Certified bond orders and charges of isoxazole in the Hubbard model

The molecule is C₃H₃NO, with the SMILES c1cnoc1. Its five heavy atoms, numbered in that order, have one π orbital each, and the five bonds are 1–2–3–4–5 and 1–5. The Hamiltonian is H = −t Σ hᵢⱼ + Σ εᵢnᵢ + U Σ nᵢ↑nᵢ↓, where hᵢⱼ = Σσ (c†ᵢσ cⱼσ + h.c.) hops along a bond. Here t = 1 and U = 2, so energies are in units of t. The site energy εᵢ is −0.5 on nitrogen 3, −3 on oxygen 4, and 0 elsewhere.

Consider the lowest state of this finite lattice model with six π electrons and total spin S = Sᶻ = 0, or the equal mixture if there are several. We bound its expectation values of 12 local operators X, such as h₁₅, n₄, n₅↑n₅↓ and S₁·S₅. A bond's order is ⟨hᵢⱼ⟩/2.

Bounds are rounded outwards (lower ones down, upper ones up). Ratios and percentages come from the printed numbers.

The Hückel levels are −3.663, −1.424, −0.811, 0.828 and 1.569, so six free electrons close a shell below a gap of 1.639. Atom by atom, the frontier orbitals are (0.46, −0.22, −0.63, 0.02, 0.59) at −0.811 and (0.20, 0.44, −0.56, 0.30, −0.60) at 0.828. A numerical eigenvector of spin 0 over 100 determinants shows that the lowest singlet has ⟨H⟩ ≤ −8.2674, against −7.9688 for the best determinant found, a correlation energy of 0.2986. So that singlet's ⟨X⟩ lies between the least and greatest values over all moments that obey its ceiling on ⟨H⟩, make ⟨A†B⟩ a positive semidefinite matrix, and have ⟨A†Z⟩ = 0 for Z = Σnᵢ − 6 and the total Sᶻ and S⁺. They are also invariant under spin rotations. A and B run over 1, cᵢσ, nᵢ, nᵢ↑nᵢ↓, cᵢ↑cᵢ↓ and the spins Sᵢ and the families below, together with adjoints, spin-rotated images and i ↔ j.

level | added | moments | ⟨H⟩ ≥ | room under the ceiling | room/correlation energy | seconds for all X
1 | nᵢ↓cᵢ↑ on the 5 atoms | 110 | −8.3739 | 0.1065 | 36% | 1.8
2 | Sᶻᵢcⱼ↑ + S⁻ᵢcⱼ↓ on the 5 bonds | 205 | −8.2945 | 0.0271 | 9.1% | 3.2
3 | Sᶻᵢcₖ↑ + S⁻ᵢcₖ↓ on the 5 pairs i, k two bonds apart; c†ⱼ↓cᵢ↑cᵢ↓ on the 5 bonds; nᵢcⱼ↑ on the 5 bonds | 670 | −8.2694 | 0.0020 | 0.67% | 26
4 | stationarity conditions, ⟨[H, A†B]⟩ = 0, true of any eigenstate, for A and B of the form cᵢ↑ or nᵢ↓cᵢ↑ | 670 | −8.2693 | 0.0019 | 0.64% | 26

Each end of each interval on ⟨X⟩ has its own verified certificate.

X | free electrons | level 1 | level 2 | level 3 | level 4 | trial state
h₁₂ | 1.133 | [0.74, 1.47] | [0.89, 1.28] | [1.0278, 1.1305] | [1.0726, 1.0877] | 1.0794
h₁₅ | 1.585 | [1.05, 1.71] | [1.30, 1.62] | [1.4422, 1.5237] | [1.4767, 1.4916] | 1.4860
h₂₃ | 1.582 | [1.07, 1.71] | [1.30, 1.61] | [1.4383, 1.5191] | [1.4720, 1.4877] | 1.4815
h₃₄ | 0.640 | [0.45, 1.06] | [0.61, 0.91] | [0.7214, 0.8006] | [0.7575, 0.7638] | 0.7607
h₄₅ | 0.797 | [0.49, 1.14] | [0.66, 0.98] | [0.7800, 0.8649] | [0.8179, 0.8262] | 0.8224
h₁₅ − h₃₄ | 0.945 | [0.19, 1.11] | [0.48, 0.94] | [0.6614, 0.7833] | [0.7159, 0.7313] | 0.7253
n₄ | 1.813 | [1.58, 1.89] | [1.674, 1.829] | [1.7367, 1.7782] | [1.7560, 1.7601] | 1.7581
n₅ | 0.899 | [0.78, 1.22] | [0.89, 1.12] | [0.9710, 1.0302] | [0.9982, 1.0024] | 1.0004
n₄↑n₄↓ | 0.822 | [0.60, 0.89] | [0.688, 0.834] | [0.7473, 0.7861] | [0.7652, 0.7694] | 0.7673
n₅↑n₅↓ | 0.202 | [0.04, 0.30] | [0.108, 0.238] | [0.1551, 0.1898] | [0.1704, 0.1737] | 0.1726
S₁·S₅ | −0.236 | [−0.61, 0.61] | [−0.406, −0.253] | [−0.3528, −0.3142] | [−0.3364, −0.3296] | −0.3334
S₃·S₄ | −0.038 | [−0.39, 0.39] | [−0.104, −0.021] | [−0.0672, −0.0483] | [−0.0595, −0.0550] | −0.0573

Level 1 proves that bond 1–5 has a higher order than 3–4. Level 2 proves that the interaction lowers ⟨S₁·S₅⟩. Level 3 proves that the interaction lowers ⟨n₅↑n₅↓⟩. Subtracting level 4's intervals of h₁₅ and h₃₄ would give [0.7129, 0.7341], 1.38 times as wide as bounding the difference itself. Stationarity narrows the intervals by 76% for S₃·S₄ up to 93% for n₅.

A worse trial state raises the ceiling. At level 3 the interval for h₃₄ then grows like this:

ceiling raised by | room | interval | width/√room
0 | 0.0020 | [0.7214, 0.8006] | 1.8
0.002 | 0.0040 | [0.7043, 0.8174] | 1.8
0.006 | 0.0080 | [0.6803, 0.8408] | 1.8
0.03 | 0.0320 | [0.5976, 0.9199] | 1.8

From the first row to the third, the width goes as the room to the power 0.51, near the ½ expected if the least energy at fixed ⟨X⟩ is quadratic in ⟨X⟩.